Cluster expansion of a lattice gas on the fluorite lattice: how to share the energy among clusters

The infinite fluorite lattice has sites (0,0,0) of type A and (1,1,−1), (1,1,1) of type B, repeated with periods (2,2,0), (2,0,2) and (0,2,2), with metric R² = x² + y² + z². Each site has an occupation n = 0 or 1, and H = Σ V nᵢnⱼ + Σ W nᵢnⱼnₖ − Σ μ nᵢ, counting each pair once, with couplings labelled by symmetry class. W₁ acts on every image of the triangle (0,0,0), (−1,1,1), (1,1,1) (4 per site). W₂ acts on every image of the triangle (0,0,0), (2,2,0), (1,1,1) (4 per site).

class | R² | example | pairs per site
1 | 3 | (0,0,0) to (1,1,1), A–B | 8/3

Bound the ground-state energy per site, E₀, for (V₁, W₁, W₂, μ) = (−3, 1, 2, 21), (5, −2, 1, 21) and (5, −2, 1, 27).

With spatial averages θ = ⟨n⟩, P = ⟨nᵢnⱼ⟩ and T = ⟨nᵢnⱼnₖ⟩, the energy per site is E = (8/3)V₁P₁ + 4W₁T₁ + 4W₂T₂ − (1/3)μθ_A − (2/3)μθ_B. If a cluster's energy ε averages to E over its symmetry images, then E₀ ≥ min ε. Equal shares divide each coefficient by the number of such terms in the cluster. Optimized shares, from a linear program, move weight between terms that are congruent under the lattice's symmetries. Consistent marginals also allow differences of congruent products that are not in H, which average to zero too. Every bound is checked exactly on all states. The clusters need not be nested, and a site's letter also stands for its value.

sites | cluster | terms in θ_A, θ_B, P₁, T₁, T₂ | states up to symmetry
4 | a (1,1,−1), b (0,0,0), c (2,2,0), d (1,1,1) | 2, 2, 4, 2, 2 | 9
7 | a (1,1,−1), b (0,0,0), c (2,2,0), d (1,−1,1), e (1,1,1), f (3,1,1), g (2,0,2) | 3, 4, 9, 6, 6 | 40
9 | a (2,−2,0), b (0,0,0), c (4,0,0), d (2,2,0), e (1,−1,1), f (3,−1,1), g (1,1,1), k (3,1,1), l (2,0,2) | 5, 4, 12, 8, 12 | 102
11 | a (1,1,−1), b (0,0,0), c (2,2,0), d (1,−1,1), e (−1,1,1), f (1,1,1), g (3,1,1), k (1,3,1), l (2,0,2), m (0,2,2), o (1,1,3) | 4, 7, 16, 12, 12 | 180
14 | a (2,0,−2), b (1,−1,−1), c (3,−1,−1), d (1,1,−1), e (3,1,−1), f (2,−2,0), g (0,0,0), k (4,0,0), l (2,2,0), m (1,−1,1), o (3,−1,1), p (1,1,1), r (3,1,1), s (2,0,2) | 6, 8, 24, 24, 24 | 554

The 7-site cluster can be checked by hand. The table below lists its states up to symmetry, with their sums of the terms in θ_A, θ_B, P₁, T₁, T₂, and their energies.
For (−3, 1, 2, 21), equal shares for (θ_A, θ_B, P₁, T₁, T₂) are (−7/3, −7/2, −8/9, 2/3, 4/3), which gives ε₁ ≥ −113/6. Adding (1/18)(abc + bdg + cfg) − (1/18)(bce + beg + ceg), which averages to 0, gives ε₁′ ≥ −56/3.
For (5, −2, 1, 21), equal shares are (−7/3, −7/2, 40/27, −4/3, 2/3), which gives ε₂ ≥ −131/9.
For (5, −2, 1, 27), equal shares are (−3, −9/2, 40/27, −4/3, 2/3), which gives ε₃ ≥ −173/9.

abcdefg | sums of its terms | 18ε₁ | 18ε₁′ | 54ε₂ | 54ε₃
0000000 | 0, 0, 0, 0, 0 | 0 | 0 | 0 | 0
0000001 | 1, 0, 0, 0, 0 | −42 | −42 | −126 | −162
0000010 | 0, 1, 0, 0, 0 | −63 | −63 | −189 | −243
0000011 | 1, 1, 1, 0, 0 | −121 | −121 | −235 | −325
0000100 | 0, 1, 0, 0, 0 | −63 | −63 | −189 | −243
0000101 | 1, 1, 1, 0, 0 | −121 | −121 | −235 | −325
0000110 | 0, 2, 0, 0, 0 | −126 | −126 | −378 | −486
0000111 | 1, 2, 2, 1, 0 | −188 | −188 | −416 | −560
0001010 | 0, 2, 0, 0, 0 | −126 | −126 | −378 | −486
0001011 | 1, 2, 2, 0, 0 | −200 | −200 | −344 | −488
0001110 | 0, 3, 0, 0, 0 | −189 | −189 | −567 | −729
0001111 | 1, 3, 3, 2, 0 | −255 | −255 | −597 | −795
0010001 | 2, 0, 0, 0, 0 | −84 | −84 | −252 | −324
0010011 | 2, 1, 2, 0, 1 | −155 | −154 | −245 | −371
0010101 | 2, 1, 2, 0, 1 | −155 | −156 | −245 | −371
0010111 | 2, 2, 4, 2, 2 | −202 | −202 | −382 | −562
0011000 | 1, 1, 0, 0, 0 | −105 | −105 | −315 | −405
0011001 | 2, 1, 1, 0, 0 | −163 | −163 | −361 | −487
0011010 | 1, 2, 1, 0, 0 | −184 | −184 | −424 | −568
0011011 | 2, 2, 3, 0, 1 | −234 | −233 | −354 | −534
0011100 | 1, 2, 1, 0, 0 | −184 | −184 | −424 | −568
0011101 | 2, 2, 3, 1, 1 | −222 | −223 | −426 | −606
0011110 | 1, 3, 2, 1, 0 | −251 | −251 | −605 | −803
0011111 | 2, 3, 5, 3, 2 | −269 | −269 | −563 | −797
0110001 | 3, 0, 0, 0, 0 | −126 | −126 | −378 | −486
0110011 | 3, 1, 2, 0, 1 | −197 | −196 | −371 | −533
0110101 | 3, 1, 3, 0, 3 | −165 | −168 | −219 | −381
0110111 | 3, 2, 5, 2, 4 | −212 | −214 | −356 | −572
0111010 | 2, 2, 2, 0, 0 | −242 | −242 | −470 | −650
0111011 | 3, 2, 4, 0, 2 | −268 | −266 | −364 | −580
0111110 | 2, 3, 4, 2, 1 | −289 | −290 | −607 | −841
0111111 | 3, 3, 7, 4, 5 | −259 | −260 | −493 | −763
1001010 | 0, 3, 0, 0, 0 | −189 | −189 | −567 | −729
1001011 | 1, 3, 2, 0, 0 | −263 | −263 | −533 | −731
1001110 | 0, 4, 0, 0, 0 | −252 | −252 | −756 | −972
1001111 | 1, 4, 3, 2, 0 | −318 | −318 | −786 | −1038
1011011 | 2, 3, 4, 0, 1 | −313 | −312 | −463 | −697
1011111 | 2, 4, 6, 4, 2 | −336 | −336 | −744 | −1032
1111011 | 3, 3, 6, 0, 3 | −339 | −336 | −357 | −627
1111111 | 3, 4, 9, 6, 6 | −306 | −306 | −630 | −954

For (−3, 1, 2, 21), take vacancies only at (0,0,0), with periods (4,0,0), (0,4,0), (0,0,4) (12-site cell, space group Pm-3m). Its moments (θ_A, θ_B, P₁, T₁, T₂) are (3/4, 1, 3/4, 3/4, 1/2), so E₀ ≤ −73/4. The table gives a lowest state of each cluster under equal shares, and its lower bounds. Gaps, in brackets, are relative to the ordering energy (a uniformly random configuration’s energy minus this one’s), −11 + 73/4 = 29/4. Consistent marginals gain nothing over optimized shares on these clusters. An entry “same” repeats the bound to its left.

sites | lowest state | equal | optimized
4 | 1011 | −39/2 (17%) | same
7 | 1111011 | −113/6 (8.0%) | −56/3 (5.7%)
9 | 111111110 | −304/15 (28%) | −56/3 (5.7%)
11 | 11111011111 | −21 (38%) | −73/4
14 | 01111111111110 | −56/3 (5.7%) | same

So E₀ = −73/4. On 7 sites equal shares pick 1111011, which, averaged over the cluster's symmetries, gives ⟨bce⟩ = 0 but ⟨abc⟩ = 1, although these are congruent.

For (5, −2, 1, 21), take vacancies only at (0,0,0), (2,0,2), (0,2,2), with periods (4,0,0), (0,4,0), (0,0,4) (12-site cell, space group Pm-3m). Its moments are (1/4, 1, 1/4, 1/4, 0), so E₀ ≤ −173/12. Gaps, in brackets, are relative to the ordering energy, −23/3 + 173/12 = 27/4. Consistent marginals gain nothing over optimized shares on these clusters.

sites | lowest state | equal | optimized
4 | 1011 | −89/6 (6.2%) | same
7 | 1001111 | −131/9 (2.1%) | same
9 | 000011111 | −673/45 (8.0%) | −131/9 (2.1%)
11 | 10011111011 | −173/12 | same
14 | 01111011011110 | −131/9 (2.1%) | same

So E₀ = −173/12. On 9 sites equal shares pick 000011111, which gives ⟨aef⟩ = 0 but ⟨efl⟩ = 1.

For (5, −2, 1, 27), take vacancies only where y ≡ 0 mod 4 (6-site cell, space group P4/mmm). Its moments are (1/2, 1, 1/2, 1/2, 1/6), so E₀ ≤ −115/6. Gaps, in brackets, are relative to the ordering energy, −32/3 + 115/6 = 17/2. Consistent marginals gain nothing over optimized shares on these clusters.

sites | lowest state | equal | optimized
4 | 1011 | −119/6 (7.8%) | same
7 | 1001111 | −173/9 (0.65%) | same
9 | 000011111 | −871/45 (2.2%) | −173/9 (0.65%)
11 | 10011111111 | −115/6 | same
14 | 01111011011110 | −173/9 (0.65%) | same

So E₀ = −115/6.

The linear programs for the two largest clusters took 0.07 s on 11 sites and 0.2 s on 14 sites.